Raising a lower bound a few Pauli strings at a time: one C=O bond of formic anhydride

Formic anhydride (C₂H₂O₃, SMILES O=COC=O, with its heavy atoms numbered from the left). Bond lengths in Å: C4–O5 1.18. We keep 4 electrons in 4 atom-centred combinations of RHF/6-31G orbitals, and freeze the other 34. They are 1 = sp(C4→O5), 2 = sp(O5→C4), 3 = p(C4), 4 = p(O5).

Let a_p and b_p remove an up and a down electron from orbital p, and E_pq = a_p†a_q + b_p†b_q. Then H = Σ h_pq E_pq + ½ Σ (pq|rs) (E_pq E_rs − δ_qr E_ps) is defined by these rounded integrals, with h_pq = h_qp and (pq|rs) = (qp|rs) = (rs|pq). Any others are set to zero. That can drop small repulsion integrals. With that and the rounding, this H is only a model of the active space. Energies are in millihartree.
h11 = −2151, h22 = −2977, h33 = −1799, h44 = −2394, h12 = −828, h34 = −177
(11|11) = 789, (11|22) = 615, (11|33) = 622, (11|44) = 471, (22|22) = 1138, (22|33) = 443, (22|44) = 824, (33|33) = 631, (33|44) = 370, (44|44) = 813
(12|12) = 20, (13|13) = 77, (14|14) = 7, (23|23) = 2, (24|24) = 93, (34|34) = 5
(11|12) = 49, (11|34) = 5, (22|12) = 21, (22|34) = −3, (33|12) = 20, (33|34) = −4, (44|34) = −9
(12|34) = 6, (13|14) = 13, (13|23) = 5, (13|24) = 24, (14|23) = 3, (14|24) = 8, (23|24) = 4

Number the spin orbitals so that c_p = a_p and c_(p+4) = b_p. The Jordan–Wigner transformation gives each a qubit, with c_j = Z_1⋯Z_(j−1)(X_j + iY_j)/2, so that its occupation is (1 − Z_j)/2. Then H is the average of this sum and its image under the exchange of up and down, j ↔ j + 4:
−5235.25 + 100.5 Z1 + 583.5 Z2 + 90.5 Z3 + 375 Z4 − 779.5 Y1Y2 − 779.5 X1X2 − 190 Y3Y4 − 190 X3X4 + 297.5 Z1Z2 + 272.5 Z1Z3 + 232 Z1Z4 + 197.25 Z1Z5 + 307.5 Z1Z6 + 311 Z1Z7 + 235.5 Z1Z8 + 220.5 Z2Z3 + 365.5 Z2Z4 + 284.5 Z2Z6 + 221.5 Z2Z7 + 412 Z2Z8 + 182.5 Z3Z4 + 157.75 Z3Z7 + 185 Z3Z8 + 203.25 Z4Z8 + 4 Z1Y3Y4 + 4 Z1X3X4 − 24.5 Y1Y2Z5 − 24.5 X1X2Z5 − 2.5 Z1Y7Y8 − 2.5 Z1X7X8 − 7.5 Y1Y2Z3 + 4 Y1Y2Z4 − 10.5 Y1Y2Z6 − 10 Y1Y2Z7 − 7.5 X1X2Z3 + 4 X1X2Z4 − 10.5 X1X2Z6 − 10 X1X2Z7 + 3.5 Z2Y3Y4 + 3.5 Z2X3X4 + 1.5 Z2Y7Y8 + 1.5 Z2X7X8 + 2 Y3Y4Z7 + 2 X3X4Z7 + 4.5 Y3Y4Z8 + 4.5 X3X4Z8 + 10.5 Y1X2X3Y4 + 1.5 Y1Y2Y3Y4 − 9 Y1Y2X3X4 + 5 Y1Y2Y5Y6 + 10 Y1Y2X5X6 + 3 Y1Y2Y7Y8 + 3 Y1Y2X7X8 − 9 X1X2Y3Y4 + 1.5 X1X2X3X4 + 5 X1X2X5X6 + 3 X1X2Y7Y8 + 3 X1X2X7X8 + 10.5 X1Y2Y3X4 + 0.5 Y2Y3Y6Y7 + Y2Y3X6X7 + 0.5 X2X3X6X7 + 1.25 Y3Y4Y7Y8 + 2.5 Y3Y4X7X8 + 1.25 X3X4X7X8 + 2.5 Y1Z2Y3Y6Y7 + 2.5 Y1Z2Y3X6X7 + 2.5 X1Z2X3Y6Y7 + 2.5 X1Z2X3X6X7 + 2 Y2Z3Y4Y6Y7 + 2 X2Z3X4Y6Y7 + 2 Y2Z3Y4X6X7 + 2 X2Z3X4X6X7 + 19.25 Y1Z2Y3Y5Z6Y7 + 38.5 Y1Z2Y3X5Z6X7 + 12 Y1Z2Y3Y6Z7Y8 + 12 Y1Z2Y3X6Z7X8 + 1.5 Y1Z2Z3Y4Y6Y7 + 1.5 Y1Z2Z3Y4X6X7 + 19.25 X1Z2X3X5Z6X7 + 12 X1Z2X3Y6Z7Y8 + 12 X1Z2X3X6Z7X8 + 1.5 X1Z2Z3X4Y6Y7 + 1.5 X1Z2Z3X4X6X7 + 23.25 Y2Z3Y4Y6Z7Y8 + 46.5 Y2Z3Y4X6Z7X8 + 23.25 X2Z3X4X6Z7X8 + 6.5 Y1Z2Z3Y4Y5Z6Y7 + 6.5 X1Z2Z3X4Y5Z6Y7 + 6.5 Y1Z2Z3Y4X5Z6X7 + 4 Y1Z2Z3Y4Y6Z7Y8 + 4 Y1Z2Z3Y4X6Z7X8 + 6.5 X1Z2Z3X4X5Z6X7 + 4 X1Z2Z3X4Y6Z7Y8 + 4 X1Z2Z3X4X6Z7X8 + 1.75 Y1Z2Z3Y4Y5Z6Z7Y8 + 3.5 Y1Z2Z3Y4X5Z6Z7X8 + 1.75 X1Z2Z3X4X5Z6Z7X8

E₀ is the lowest energy of this finite-basis H for N↑ = 2 up and N↓ = 2 down electrons. ⟨H⟩ is linear in the moments, the expectation values of Pauli strings. As H is real, we can take the state to be real. Then strings with an odd number of Y's have moment zero, and so do those that change N↑ by an odd number. We also average the state over the exchange, so that images have the same moment. Minimizing ⟨H⟩ over all values of the moments that meet a chosen set of necessary conditions is a semidefinite program, and gives a lower bound (the moment or sum-of-squares hierarchy, or bootstrap).

The conditions that we impose are:
- Box bounds: every moment is within ±1.
- The square O†O has ⟨O†O⟩ ≥ 0 for every real combination O of the operators in a chosen basis, so that their moment matrix ⟨A†B⟩ is positive semidefinite. The basis can hold 1 and any string that is quadratic in the fermions: a single Z, or X or Y on each of two qubits with Z's between them, times i if it has one Y. The matrix has two blocks: mixed, for those that change N↑ by one, and same-spin, for the others. A moment enters the program when it first appears in H or in a condition, so a larger basis can bring new unknowns. So we test a candidate on the known part of its matrix, leaving out the operators whose products with it are new moments.
- Sum rules: ⟨(2N↑ − 4)P⟩ = ⟨(2N↓ − 4)P⟩ = 0 for every operator P that the basis can hold, where 2N↑ = 4 − Z1 − Z2 − Z3 − Z4 and 2N↓ = 4 − Z5 − Z6 − Z7 − Z8.

This H is small enough to diagonalize, so we do that first. To make a trial state, we take the main kets of the exact lowest state, and optimize and round their amplitudes. This trial state, which we don't normalize, gives an upper bound. Its kets give the qubits in order, with Z = 1 on 0 and Z = −1 on 1.
ψ = 200|01010110⟩ + 200|01100101⟩ + 177|01011001⟩ + 177|10010101⟩ + 174|01011010⟩ + 174|10100101⟩ + 171|01010101⟩ + 162|10010110⟩ + 162|01101001⟩ + 148|10011001⟩ + 112|10011010⟩ + 112|10101001⟩ + 108|01100110⟩ + 73|01101010⟩ + 73|10100110⟩ + 40|10101010⟩ + 12|00111100⟩ + 12|11000011⟩ − 9|11001100⟩ − 5|00110011⟩
Its energy is U ≈ −7793.226. By the gap we mean U minus the lower bound, and by a gain or loss a rise or fall of the lower bound. We also use E₀ to judge our progress and decide when to stop.

We start with these operators in the basis:
Block same-spin: all but iY1X2, iY1Z2X3, iY1Z2Z3X4, iX1Y2, iX1Z2Y3, iX1Z2Z3Y4, iY2X3, iY2Z3X4, iX2Y3, iX2Z3Y4, iY3X4, iX3Y4, iY5X6, iY5Z6X7, iY5Z6Z7X8, iX5Y6, iX5Z6Y7, iX5Z6Z7Y8, iY6X7, iY6Z7X8, iX6Y7, iX6Z7Y8, iY7X8 and iX7Y8
The bound is then −8137.

At each step we look for single operators or small groups that would rule out the current minimizer, and shortlist them, mainly by cheap estimates that use ψ. We try each candidate by solving again, and keep the one that raises the bound most per operator. Those that we show or work through are picked afterwards: the winner, and a sample that favours large gains and violations. Choices are made before rounding, and ties or very near ties are broken arbitrarily. Gains, losses and computed bounds follow from the rounded gaps, so a very small gain or loss shows as zero. Moments, matrix entries, weights and other diagnostics are each rounded from unrounded values, so they can disagree in the last digits, or show as zero when small. Numbers are computed in floating point unless they are called proved. Proved bounds are rounded outwards, and the windows between them come from the printed numbers. By the minimizer we mean the optimal moments, taken near their analytic centre if they aren't unique.

The dual solution is a certificate: it writes ⟨H⟩ as the bound plus nonnegative terms, such as weighted squares. A term's slack is its value in ψ, so the slacks add up to the gap and show where the bound, or ψ, falls short. In a tight certificate, an operator's square can therefore have a large weight only if the operator nearly annihilates ψ. A certificate's split into squares isn't unique, so squares that we quote in different places can come from different splits. If a square averages to −v at the minimizer, forcing it up to zero should raise the bound by about kv²/2, where k is its stiffness. A new operator often gains more than that, since it allows other squares too. One extra solve gives the stiffness of every square: 1/k = gᵀ(∇²Φ)⁻¹g, where g is the gradient of that average with respect to the independent moments, and Φ = −μ Σ log det is the interior-point solver's barrier, summed over the blocks and scalar inequalities, at the central path's point with μ = gap/200. These estimates can be a poor guide, so we leave them out of a step's table, or its set of worked examples, if that has an estimate far above the gap.

Step 1. The gap is 344. We try 29 candidates, and show 10.
Terms with most slack, taking at most one from each block: the square of Z2 + Z6 + 0.89 Z4 + 0.89 Z8 + … with weight 90 has 204.
(a) The minimizer has ⟨Z1Z5⟩ = −0.92 (−0.05 in ψ) and ⟨X1X2⟩ = 0.98. For O = Z1 − 0.7 iY1X2 + 0.7 Z5,
⟨O†O⟩ = 1.98 − 1.4⟨X1X2⟩ + 1.4⟨Z1Z5⟩ = 1.98 − 1.37 − 1.29 = −0.68, against 0.56 in ψ.
Adding iY1X2 would give the enlarged matrix the lowest eigenvalue −0.68, whose eigenvector's square has stiffness 430, which suggests a gain of 99. It gains 164.
(b) The minimizer has ⟨Z2Z6⟩ = −0.92 (−0.05 in ψ) and ⟨Y1Y2⟩ = 0.98. For O = iX2Z3Z4Z5Y6 + 0.7 iY2Z3Z4Z5X6 − 0.7 X2Z3Z4X5,
⟨O†O⟩ = 1.98 + 1.4⟨Z2Z6⟩ − 1.4⟨Y1Y2⟩ = 1.98 − 1.29 − 1.37 = −0.68, against 0.56 in ψ.
Adding iY2Z3Z4Z5X6, X2Z3Z4X5 and iX2Z3Z4Z5Y6 would give eigenvalue −0.34 and stiffness 1300, so we expect 75. They gain 49.
Gains from other candidates: iX1Y2 → 164; iX3Y4 → 129; iY5X6 → 164; iX5Y6 → 164; iX6Z7Y8 → 1; iY7X8 → 129; iX7Y8 → 129; iY1Z2Z3Z4Z5X6, Y2Z3Z4Z5Y6 and X2Z3Z4Z5X6 → 49.
We keep iY1X2. To see why iY1X2 and Z2 go together, note that iY1X2|10100101⟩ = −Z2|01100101⟩. These kets have amplitudes 174 and 200 in ψ, so they cancel in iY1X2 + 0.87 Z2. Its square averages to 0.076 in ψ, against 1.0 for iY1X2 alone. The new certificate has iY1X2 in the square of iY1X2 + 0.59 Z2 − 0.4 Z1 + 0.16 Z6 + …, with weight 748, and its cross terms with iY1X2 supply −598 of the coefficient −779.5 of ⟨X1X2⟩ in ⟨H⟩.

Step 2. The gap is 180.4. We try 25 candidates, and show 12.
(a) The minimizer has ⟨Y2Y3X6X7⟩ = −0.58 (0.02 in ψ; coefficient 1 in ⟨H⟩, counting every term with this moment), ⟨Y2Y3Y6Y7⟩ = −0.47 (0.02 in ψ; coefficient 0.5 in ⟨H⟩), ⟨X3X4⟩ = 0.98 and ⟨Z2Z3⟩ = −0.04. For O = Y2Y3 + 0.8 iY2Z3X4 + 0.5 X6X7 + 0.4 Y6Y7,
⟨O†O⟩ = 2.05 − 1.6⟨X3X4⟩ + ⟨Y2Y3X6X7⟩ + 0.8⟨Y2Y3Y6Y7⟩ − 0.4⟨Z2Z3⟩ = 2.05 − 1.57 − 0.58 − 0.38 + 0.02 = −0.46, against 0.64 in ψ.
Adding iY2Z3X4 gains 0.7.
(b) The minimizer has ⟨Z3Z7⟩ = −0.91 (−0.23 in ψ). For O = Z3 − 0.7 iY3X4 + 0.7 Z7,
⟨O†O⟩ = 1.98 − 1.4⟨X3X4⟩ + 1.4⟨Z3Z7⟩ = 1.98 − 1.37 − 1.27 = −0.66, against 0.40 in ψ.
Adding iY3X4 would bring in the new moment ⟨Y1X2Y3X4⟩. It gains 112.4.
Gains from other candidates: iX2Y3 → 28.1; iX2Z3Y4 → 0.7; iX3Y4 → 112.4; iY5Z6Z7X8 → 29.0; iY6Z7X8 → 0.7; iY7X8 → 112.4; iX7Y8 → 112.4; iY3Z4Z5Z6X7, Y4Z5Z6Y7 and X4Z5Z6X7 → 41.5; iY3Z4Z5Z6Z7X8, iX3Z4Z5Z6Z7Y8 and X4Z5Z6Z7X8 → 41.5; Y3Z4Z5Z6Z7Y8, X3Z4Z5Z6Z7X8 and iX4Z5Z6Z7Y8 → 41.5.
We keep iY3X4. Note that iY3X4|01010101⟩ = −Z4|01100101⟩. These kets have amplitudes 171 and 200 in ψ, so they cancel in iY3X4 + 0.85 Z4. Its square averages to 0.19 in ψ, against 1.0 for iY3X4 alone. The new certificate has iY3X4 in the square of Z4 + 0.92 iY3X4 + 0.56 Z2 + 0.45 Z1 + …, with weight 188.

Step 3. The gap is 68.0. We try 25 candidates, and show 10.
Terms with most slack: the square of Y2Z3Y4 + X2Z3X4 + Y6Z7Y8 + X6Z7X8 + … with weight 4.4 has 57.
(a) The minimizer has ⟨Y1Z2Y3X5Z6X7⟩ = −0.56 (−0.03 in ψ; coefficient 38.5 in ⟨H⟩) and ⟨X1X2⟩ = 0.97. For O = iX3Z4Y5 − 0.9 X3Z4Z5X6 + 0.5 iY1Z2Z3Z4Z5Z6X7,
⟨O†O⟩ = 2.06 − 1.8⟨X1X2⟩ + ⟨Y1Z2Y3X5Z6X7⟩ = 2.06 − 1.75 − 0.56 = −0.25, against 0.29 in ψ.
Adding iY1Z2Z3Z4Z5Z6X7, iX3Z4Y5 and X3Z4Z5X6 would give eigenvalue −0.12 and stiffness 39, so we expect 0.3. They gain 0.0.
(b) The minimizer has ⟨Y2Z3Y4X6Z7X8⟩ = −0.56 (−0.03 in ψ; coefficient 46.5 in ⟨H⟩), ⟨X2Z3X4X6Z7X8⟩ = −0.45 (−0.03 in ψ; coefficient 23.25 in ⟨H⟩), ⟨Y1Y2⟩ = 0.97 and ⟨Z2Z4⟩ = −0.02. For O = X2Z3X4 − 0.8 iY1Z2Z3X4 + 0.5 Y6Z7Y8 + 0.4 X6Z7X8,
⟨O†O⟩ = 2.05 − 1.6⟨Y1Y2⟩ + ⟨Y2Z3Y4X6Z7X8⟩ + 0.8⟨X2Z3X4X6Z7X8⟩ − 0.4⟨Z2Z4⟩ = 2.05 − 1.55 − 0.56 − 0.36 + 0.01 = −0.41, against 0.44 in ψ.
Adding iY1Z2Z3X4 would give eigenvalue −0.49 and stiffness 250, so we expect 30. It gains 23.9.
Gains from other candidates: iY1Z2Z3X4, iX1Z2Z3Y4 and iY2X3 → 54.4; iX1Z2Z3Y4 → 23.9; iY5Z6Z7X8 → 23.9; iX5Z6Z7Y8 → 23.9; iY6X7 → 22.6; iY6Z7X8 → 0.6; iX6Y7 → 22.6; iX6Z7Y8 → 0.6.
We keep iY1Z2Z3X4. Note that iY1Z2Z3X4|10100101⟩ = X2Z3X4|01100101⟩. These kets have amplitudes 174 and 200 in ψ, so they cancel in iY1Z2Z3X4 − 0.87 X2Z3X4. Its square averages to 0.076 in ψ, against 1.0 for iY1Z2Z3X4 alone. The new certificate has iY1Z2Z3X4 in the square of iY1Z2Z3X4 − 0.88 X2Z3X4 − 0.17 Y6Z7Y8 + 0.17 X1Z2Z3X4 + …, with weight 84, and its cross terms with iY1Z2Z3X4 supply −148 of the coefficient −779.5 of ⟨Y1Y2⟩ in ⟨H⟩.

Step 4. The gap is 44.1. We try 22 candidates.
Terms with most slack: the square of iY1Z2Z3X4 − 0.74 X2Z3X4 − 0.34 Y6Z7Y8 − 0.29 Y2Z3Y4 + … with weight 41 has 31.
The off-diagonal moments that lower the minimizer's energy most, relative to ψ, are ⟨Y2Z3Y4Y6Z7Y8⟩ = −0.97 (−0.03 in ψ; coefficient 23.25 in ⟨H⟩), ⟨X1Z2X3X5Z6X7⟩ = −0.87 (−0.03 in ψ; coefficient 19.25 in ⟨H⟩), ⟨Y1Z2Y3X5Z6X7⟩ = −0.14 (−0.03 in ψ; coefficient 38.5 in ⟨H⟩) and ⟨Y1Z2Y3Y5Z6Y7⟩ = −0.21 (−0.03 in ψ; coefficient 19.25 in ⟨H⟩).
As a check, we then solve for each operator not yet in block same-spin, with these gains: iY1Z2X3 → 0.3; iX1Y2 → 1.1; iX1Z2Y3 → 1.1; iX1Z2Z3Y4 → 22.4; iY2X3 → 28.7; iY2Z3X4 → 0.6; iX2Y3 → 1.9; iX2Z3Y4 → 1.2; iX3Y4 → 0.0; iY5X6 → 0.0; iY5Z6X7 → 0.3; iY5Z6Z7X8 → 0.0; iX5Y6 → 0.0; iX5Z6Y7 → 0.9; iX5Z6Z7Y8 → 19.0; iY6X7 → 19.5; iY6Z7X8 → 0.5; iX6Y7 → 1.9; iX6Z7Y8 → 1.0; iY7X8 → 0.0; iX7Y8 → 0.0.
The best of these is also the best of our candidates. We keep iY2X3. Note that iY2X3|10100101⟩ = X1Z2X3|01100101⟩. These kets have amplitudes 174 and 200 in ψ, so they cancel in iY2X3 − 0.87 X1Z2X3. Its square averages to 0.076 in ψ, against 1.0 for iY2X3 alone. The new certificate has iY2X3 in the square of iY2X3 − 0.81 X1Z2X3 − 0.65 iY1Z2Z3X4 + 0.33 X2Z3X4 + …, with weight 122, and its cross terms with iY2X3 supply −197 of the coefficient −779.5 of ⟨X1X2⟩ in ⟨H⟩.

Step 5. The gap is 15.37. We try 19 candidates, and show 11.
Terms with most slack: the square of Z4 + 0.86 iY3X4 + 0.61 Z2 + 0.73 + … with weight 110 has 5.1.
(a) The minimizer has ⟨Y1Z2Z3Y4X5Z6Z7X8⟩ = −0.51 (0.01 in ψ; coefficient 3.5 in ⟨H⟩) and ⟨X1X2⟩ = 0.97. For O = X1Z2Z3X4 − 0.9 iY2Z3X4 + 0.5 Y5Z6Z7Y8,
⟨O†O⟩ = 2.06 − 1.8⟨X1X2⟩ + ⟨Y1Z2Z3Y4X5Z6Z7X8⟩ = 2.060 − 1.746 − 0.510 = −0.196, against 0.33 in ψ.
Adding iY2Z3X4 would give eigenvalue −0.45 and stiffness 1.8, so we expect 0.18. It gains 0.65.
(b) The minimizer has ⟨Y2Z3Y4Y6Z7Y8⟩ = −0.30 (−0.03 in ψ; coefficient 23.25 in ⟨H⟩), ⟨X1X2⟩ = 0.965, ⟨X1X2Y3Y4⟩ = 0.84 and ⟨X1Z2X3Y6Z7Y8⟩ = 0.08. For O = Y2Z3Y4 + 0.9 iX1Z2Z3Y4 + 0.6 Y6Z7Y8 + 0.4 X5Z6X7,
⟨O†O⟩ = 2.33 − 1.8⟨X1X2⟩ + 1.2⟨Y2Z3Y4Y6Z7Y8⟩ + 0.8⟨X1Z2X3Y6Z7Y8⟩ − 0.48⟨X1X2Y3Y4⟩ = 2.330 − 1.737 − 0.360 + 0.064 − 0.403 = −0.106, against 0.15 in ψ.
Adding iX1Z2Z3Y4 would give eigenvalue −0.24 and stiffness 2.9, so we expect 0.08. It gains 1.82.
Gains from other candidates: iY1Z2X3 → 0.35; iX1Z2Y3 → 0.49; iX2Z3Y4 → 0.52; iX5Z6Y7 → 0.46; iX5Z6Z7Y8 → 1.39; iY6Z7X8 → 0.60; iX6Z7Y8 → 0.50; Y1Z2Z3Z4Y5, iX2Z3Z4Y5 and X4Z5Z6Z7X8 → 0.00; iY1Z2Z3Z4Z5Z6Z7X8, X2Z3Z4Z5Z6Z7X8 and iX4Y5 → 0.00.
We keep iX1Z2Z3Y4. Note that iX1Z2Z3Y4|10100101⟩ = −Y2Z3Y4|01100101⟩. These kets have amplitudes 174 and 200 in ψ, so they cancel in iX1Z2Z3Y4 + 0.87 Y2Z3Y4. Its square averages to 0.076 in ψ, against 1.0 for iX1Z2Z3Y4 alone. The new certificate has iX1Z2Z3Y4 in the square of X2Z3X4 − 0.91 iY1Z2Z3X4 + 0.8 Y2Z3Y4 + 0.51 iX1Z2Z3Y4 + …, with weight 66.

Step 6. The gap is 13.55. We try 17 candidates, and show 7.
(a) The minimizer has ⟨Y1Z2Z3Y4X5Z6Z7X8⟩ = −0.37 (0.01 in ψ; coefficient 3.5 in ⟨H⟩), ⟨X1Z2Z3X4Y6Y7⟩ = 0.28 (0.00 in ψ; coefficient 1.5 in ⟨H⟩), ⟨X1X2⟩ = 0.96 and ⟨Y1X2X3Y4⟩ = −0.02. For O = X1Z2Z3X4 − 0.9 iY2Z3X4 + 0.4 Y5Z6Z7Y8 − 0.3 Y6Y7,
⟨O†O⟩ = 2.06 − 1.8⟨X1X2⟩ + 0.8⟨Y1Z2Z3Y4X5Z6Z7X8⟩ − 0.6⟨X1Z2Z3X4Y6Y7⟩ + 0.24⟨Y1X2X3Y4⟩ = 2.060 − 1.728 − 0.296 − 0.168 − 0.005 = −0.137, against 0.31 in ψ.
Adding iY2Z3X4 would give eigenvalue −0.19 and stiffness 8.5, so we expect 0.15. It gains 0.80.
(b) The minimizer has ⟨Y2Y3Y6Y7⟩ = −0.47 (0.02 in ψ; coefficient 0.5 in ⟨H⟩). For O = Y6Y7 + 0.9 iX5Z6Y7 + 0.4 Y2Y3,
⟨O†O⟩ = 1.97 − 1.8⟨X1X2⟩ + 0.8⟨Y2Y3Y6Y7⟩ = 1.970 − 1.728 − 0.376 = −0.134, against 0.24 in ψ.
Adding iX5Z6Y7 would bring in 5 new moments, and give eigenvalue −0.18 and stiffness 6.7, so we expect 0.11. It gains 0.48.
Gains from other candidates: iY1Z2X3 → 0.47; iX1Z2Y3 → 0.64; iY5Z6X7 → 0.42; iX6Y7 → 0.54; Y1Z2Z3Z4Z5Y6, iX2Z3Z4Z5Y6 and iY3Z4Z5Z6X7 → 0.00.
We keep iY2Z3X4. The new certificate has iY2Z3X4 in the square of X1Z2X3 − 0.79 iY2X3 + 0.77 Y2Z3Y4 − 0.52 iY2Z3X4 + …, with weight 18.

Step 7. The gap is 12.75. We try 17 candidates, and show 9.
(a) The minimizer has ⟨Y2Y3Y6Y7⟩ = −0.250 (0.02 in ψ; coefficient 0.5 in ⟨H⟩), ⟨X1X2⟩ = 0.964, ⟨X1X2X3X4⟩ = 0.86 and ⟨X1Z2Z3X4Y6Y7⟩ = 0.094. For O = Y2Y3 + 0.9 iX1Z2Y3 + 0.6 Y6Y7 + 0.4 X5Z6Z7X8,
⟨O†O⟩ = 2.33 − 1.8⟨X1X2⟩ + 1.2⟨Y2Y3Y6Y7⟩ + 0.8⟨X1Z2Z3X4Y6Y7⟩ − 0.48⟨X1X2X3X4⟩ = 2.330 − 1.735 − 0.300 + 0.075 − 0.413 = −0.043, against 0.19 in ψ.
Adding iX1Z2Y3 would give eigenvalue −0.056 and stiffness 19, so we expect 0.03. It gains 0.11.
(b) The minimizer has ⟨X2X3X6X7⟩ = −0.83 (0.02 in ψ; coefficient 0.5 in ⟨H⟩) and ⟨Y1Y2⟩ = 0.96. For O = X2X3 − 0.8 iY1Z2X3 + 0.7 X6X7,
⟨O†O⟩ = 2.13 − 1.6⟨Y1Y2⟩ + 1.4⟨X2X3X6X7⟩ = 2.13 − 1.54 − 1.16 = −0.57, against 0.61 in ψ.
Adding iY1Z2X3 would give eigenvalue −0.47 and stiffness 1.1, so we expect 0.12. It gains 0.65.
Gains from other candidates: iX2Y3 → 0.74; iX2Z3Y4 → 0.92; iX3Y4 → 0.35; iY5X6 and iX7Y8 → 0.34; iY5Z6X7 → 0.47; iY1Z2Z3Z4X5, X2Z3Z4X5 and iX4Z5Z6Z7Y8 → 0.31; Y1Z2Z3Z4Z5Z6Z7Y8, iX2Z3Z4Z5Z6Z7Y8 and X4X5 → 0.31.
We keep iX2Z3Y4.

Step 8. The gap is 11.83. We try 14 candidates, and show 9.
(a) The minimizer has ⟨X2X3X6X7⟩ = −0.298 (0.02 in ψ; coefficient 0.5 in ⟨H⟩) and ⟨Y1Y2⟩ = 0.964. For O = Y1Z2Z3Z4Z5Y6 + iX2Z3Z4Z5Y6 + 0.3 iY3Z4Z5Z6X7,
⟨O†O⟩ = 2.09 − 2⟨Y1Y2⟩ + 0.6⟨X2X3X6X7⟩ = 2.0900 − 1.9280 − 0.1788 = −0.0168, against 0.17 in ψ.
Adding Y1Z2Z3Z4Z5Y6, iX2Z3Z4Z5Y6 and iY3Z4Z5Z6X7 would give eigenvalue −0.0093 and stiffness 47, so we expect less than 0.01. They gain 0.01.
(b) The minimizer has ⟨Y1Z2Y3Y5Z6Y7⟩ = −0.241 (−0.03 in ψ; coefficient 19.25 in ⟨H⟩), ⟨Y1Y2X3X4⟩ = 0.86 and ⟨Y1Z2Y3X6Z7X8⟩ = 0.071. For O = Y1Z2Y3 + 0.9 iX2Y3 + 0.6 Y5Z6Y7 + 0.4 X6Z7X8,
⟨O†O⟩ = 2.33 − 1.8⟨Y1Y2⟩ + 1.2⟨Y1Z2Y3Y5Z6Y7⟩ + 0.8⟨Y1Z2Y3X6Z7X8⟩ − 0.48⟨Y1Y2X3X4⟩ = 2.330 − 1.735 − 0.289 + 0.057 − 0.413 = −0.050, against 0.16 in ψ.
Adding iX2Y3 would bring in the new moment ⟨X1Y2X3Y4⟩, and give eigenvalue −0.054 and stiffness 500, so we expect 0.73. It gains 0.98.
Gains from other candidates: iY1Z2X3 → 0.13; iX1Y2 → 0.34; iX3Y4 → 0.30; iY5X6 and iX7Y8 → 0.29; iY5Z6X7 → 0.06; iX5Y6 and iY7X8 → 0.28; iX6Y7 → 0.74.
We keep iX2Y3. The new certificate has iX2Y3 in the square of X1Z2X3 + 0.95 Y1Z2Y3 − 0.93 iY2X3 + 0.62 iX2Y3 + …, with weight 40.

Step 9. The gap is 10.85. We try 12 candidates, and show 9.
Terms with most slack: the square of Z4 + 0.86 iY3X4 + 0.74 Z2 + 0.84 + … with weight 108 has 4.0.
Off the diagonal, the energy is lowered most by ⟨Y2Z3Y4Y6Z7Y8⟩ = −0.13 (−0.03 in ψ; coefficient 23.25 in ⟨H⟩), ⟨Y1Z2Y3Y5Z6Y7⟩ = −0.13 (−0.03 in ψ; coefficient 19.25 in ⟨H⟩), ⟨X2Z3X4X6Z7X8⟩ = −0.09 (−0.03 in ψ; coefficient 23.25 in ⟨H⟩) and ⟨X1Z2X3X5Z6X7⟩ = −0.09 (−0.03 in ψ; coefficient 19.25 in ⟨H⟩).
add | lowest eigenvector of the enlarged matrix | eigenvalue −v | eigenvector's square in ψ | k | kv²/2 | gain
iY1Z2X3 | 0.6 X2X3 − 0.5 iY1Z2X3 + 0.4 X6X7 + 0.2 Y5Z6Z7Y8 + … | −0.055 | 0.055 | 23 | 0.03 | 0.08
iX1Z2Y3 | 0.6 Y2Y3 + 0.5 iX1Z2Y3 + 0.4 Y6Y7 + 0.3 X5Z6Z7X8 + … | −0.046 | 0.049 | 25 | 0.03 | 0.07
iX3Y4 | 0.6 iX3Y4 − 0.6 iY1X2 + 0.3 Z1 − 0.3 Z2 + … | −0.030 | 0.0036 | 1200 | 0.54 | 0.93
iY5X6, iY7X8, iX7Y8 | 0.6 iX7Y8 − 0.6 iY5X6 + 0.3 Z5 − 0.3 Z6 + … | −0.030 | 0.0036 | 1200 | 0.54 | 0.93
iY5X6, iX7Y8 | 0.6 iY5X6 − 0.5 iX7Y8 − 0.3 Z7 + 0.3 Z8 + … | −0.027 | 0.0043 | 1600 | 0.58 | 0.93
iY5Z6X7 | 0.7 X6X7 − 0.5 iY5Z6X7 + 0.4 X2X3 + 0.3 Y1Z2Z3Y4 + … | −0.050 | 0.054 | 36 | 0.05 | 0.04
iX5Y6, iY7X8 | 0.6 iX5Y6 + 0.6 iY7X8 + 0.3 Z5 − 0.3 Z6 + … | −0.0035 | 0.0044 | 45000 | 0.28 | 0.35
Y1Z2Z3Z4Z5Y6, iX2Z3Z4Z5Y6, iY3Z4Z5Z6X7 | 0.7 iX2Z3Z4Z5Y6 + 0.7 Y1Z2Z3Z4Z5Y6 + 0.2 iY3Z4Z5Z6X7 | −0.0034 | 0.077 | 53 | <0.01 | 0.00
iY1Z2Z3Z4Z5Z6X7, X2Z3Z4Z5Z6X7, Y3Z4Z5Y6 | 0.7 X2Z3Z4Z5Z6X7 − 0.7 iY1Z2Z3Z4Z5Z6X7 − 0.2 Y3Z4Z5Y6 | −0.0034 | 0.077 | 53 | <0.01 | 0.00
We keep iX3Y4.

Step 10. The gap is 9.92. We try 9 candidates, and show 5.
Gains from some candidates: iX1Y2 → 0.07; iX1Z2Y3 → 0.06; iX5Y6 and iY7X8 → 0.00; iX5Y6 and iX7Y8 → 0.04; iX5Z6Y7 → 0.04.
A larger group can help where its members can't. So when progress is slow, we may also add many of a block's operators at once, and repeatedly drop those that the certificate needs least. Of the groups along the way that are small enough for one step (never over 14) and keep over 15% of the gain that the pruning starts with, we take the one that gains most per operator. Blocks that lack fewer than four operators are left out. A dash means that the operators added gain too little to be worth pruning, or that pruning left no such group. In block mixed the pruning starts from only 40 of the missing operators.
block | missing operators | gain from all | group left by pruning | its gain | per operator
same-spin | 15 | 0.37 | iX1Y2, iY5Z6X7, iX5Z6Y7, iY6Z7X8, iX6Z7Y8 | 0.36 | 0.072
mixed | 64 | 6.22 | iX1Z2Z3Z4Z5Y6, iX1Z2Z3Z4Z5Z6Y7, X1Z2Z3Z4Z5Z6Z7X8, iY2Z3Z4X5, iY2Z3Z4Z5X6, Y2Z3Z4Z5Y6, Y2Z3Z4Z5Z6Y7, iY2Z3Z4Z5Z6Z7X8, X2Z3Z4Z5X6, iX2Z3Z4Z5Y6 | 0.81 | 0.081
We keep iX1Z2Z3Z4Z5Y6, iX1Z2Z3Z4Z5Z6Y7, X1Z2Z3Z4Z5Z6Z7X8, iY2Z3Z4X5, iY2Z3Z4Z5X6, Y2Z3Z4Z5Y6, Y2Z3Z4Z5Z6Y7, iY2Z3Z4Z5Z6Z7X8, X2Z3Z4Z5X6 and iX2Z3Z4Z5Y6.

Step 11. The gap is 9.11. We try 40 candidates, and show 5.
Gains from some candidates: iX1Y2 → 0.21; iX1Z2Y3 → 0.08; iX5Y6 and iX7Y8 → 0.11; X1Z2Z3Z4Z5X6 → 0.12; Y2Z3Z4Y5, X2Z3Z4X5 and iX3Z4Z5Z6Y7 → 0.12.
We again add many operators at once and prune them. In block mixed the pruning starts from only 40 of the missing operators.
block | missing operators | gain from all | group left by pruning | its gain | per operator
same-spin | 15 | 0.53 | iX1Y2, iY5Z6X7 | 0.25 | 0.13
mixed | 54 | 5.41 | Y3Z4Z5Z6Y7, iY3Z4Z5Z6Z7X8, iX3Z4Z5Z6Y7, iX3Z4Z5Z6Z7Y8, iY4Z5Z6X7, iX4Z5Z6Y7, X4Z5Z6Z7X8 | 2.50 | 0.36
We keep Y3Z4Z5Z6Y7, iY3Z4Z5Z6Z7X8, iX3Z4Z5Z6Y7, iX3Z4Z5Z6Z7Y8, iY4Z5Z6X7, iX4Z5Z6Y7 and X4Z5Z6Z7X8.

With 26 operators added, the bound is −7799.84 and the gap is 6.61. We stop here to keep the program small.

Gains from completing one block: same-spin → 1.48; mixed → 2.91.
Putting every allowed operator into the basis would leave a gap of 1.320.

To see which of the first 10 choices still matter, we take each out of the final basis in turn:
operators | gain when added | loss if removed now
iY1X2 | 164 | 54.9
iY3X4 | 112.4 | 2.06
iY1Z2Z3X4 | 23.9 | 4.25
iY2X3 | 28.7 | 3.64
iX1Z2Z3Y4 | 1.82 | 1.59
iY2Z3X4 | 0.80 | 1.08
iX2Z3Y4 | 0.92 | 1.12
iX2Y3 | 0.98 | 1.39
iX3Y4 | 0.93 | 0.68
iX1Z2Z3Z4Z5Y6, iX1Z2Z3Z4Z5Z6Y7, X1Z2Z3Z4Z5Z6Z7X8, iY2Z3Z4X5, iY2Z3Z4Z5X6, Y2Z3Z4Z5Y6, Y2Z3Z4Z5Z6Y7, iY2Z3Z4Z5Z6Z7X8, X2Z3Z4Z5X6, iX2Z3Z4Z5Y6 | 0.81 | 0.67

A cheaper search takes the candidate with the highest score per operator at each step, without trying the others. Let −v be the lowest eigenvalue that the candidate's block would have at the minimizer, and s the average in ψ of that eigenvector's square. From the same start, each score picks up to 19 operators, and stops sooner if it finds no candidate that fits. These are its picks, and the gap after each:
By the violation v: iY1X2 → 180.4; iY3X4 → 68.0; iY1Z2Z3X4 → 44.1; iY2X3 → 15.37; iY1Z2X3 → 15.02; iY2Z3X4 → 14.35; iX1Z2Y3 → 14.25; iX1Z2Z3Y4 → 12.00; iX2Z3Y4 → 11.59; iX2Y3 → 10.60; iX3Y4 → 9.74; iX1Y2 → 9.55.
By the relative violation v/(v + s): iY3X4 → 215.1; iY1X2 → 68.0; iX3Y4 → 68.0; iX1Y2 → 68.0; iY1Z2Z3X4 → 42.9; iX1Z2Z3Y4 → 20.44; iY1Z2X3 → 19.41; iX1Z2Y3 → 18.31; iY2X3 → 11.50; iX2Y3 → 10.25; iY2Z3X4 → 10.08; iX2Z3Y4 → 9.55.
By their product v²/(v + s): iY3X4 → 215.1; iY1X2 → 68.0; iY1Z2Z3X4 → 44.1; iY2X3 → 15.37; iY2Z3X4 → 14.72; iY1Z2X3 → 14.35; iX1Z2Z3Y4 → 12.10; iX3Y4 → 11.79; iX2Y3 → 10.23; iX2Z3Y4 → 9.87; iX1Z2Y3 → 9.74; iX1Y2 → 9.55.
The search above, which also added many operators at once and pruned them, left 9.11 after 19 operators.

The sum-of-squares certificate for the conditions that we chose, rounded to rational numbers and verified in exact arithmetic, proves E₀ ≥ −7799.84. These are some of its main squares:
weight | operator | slack
499 | iY1X2 + 0.67 Z2 − 0.35 Z1 + 0.26 Z4 + … | 1.3
119 | Z4 + 0.7 Z2 + 0.59 Z1 + 0.49 iY3X4 + … | 1.2
94 | X2Z3X4 + 0.87 Y2Z3Y4 − 0.86 iY1Z2Z3X4 + 0.54 iX1Z2Z3Y4 + … | 1.2
75 | X1Z2X3 − 0.89 iY2X3 + 0.86 Y1Z2Y3 + 0.53 iX2Y3 + … | 0.9
31 | Y2Z3Z4Z5Y6 + 0.55 iY2Z3Z4X5 + 0.41 iX1Z2Z3Z4Z5Y6 + 0.15 iY2Z3Z4Z5X6 + … | 0.3
25 | Z2 + 0.95 Z1 + 0.91 Z6 + 0.85 Z5 + … | 0.2

With the trial state, we have proved −7799.84 ≤ E₀ ≤ −7793.22, a window of 6.62. Our earlier diagonalization gave E₀ ≈ −7793.23, so the lower bound is off by 6.61 and the upper by 0.01.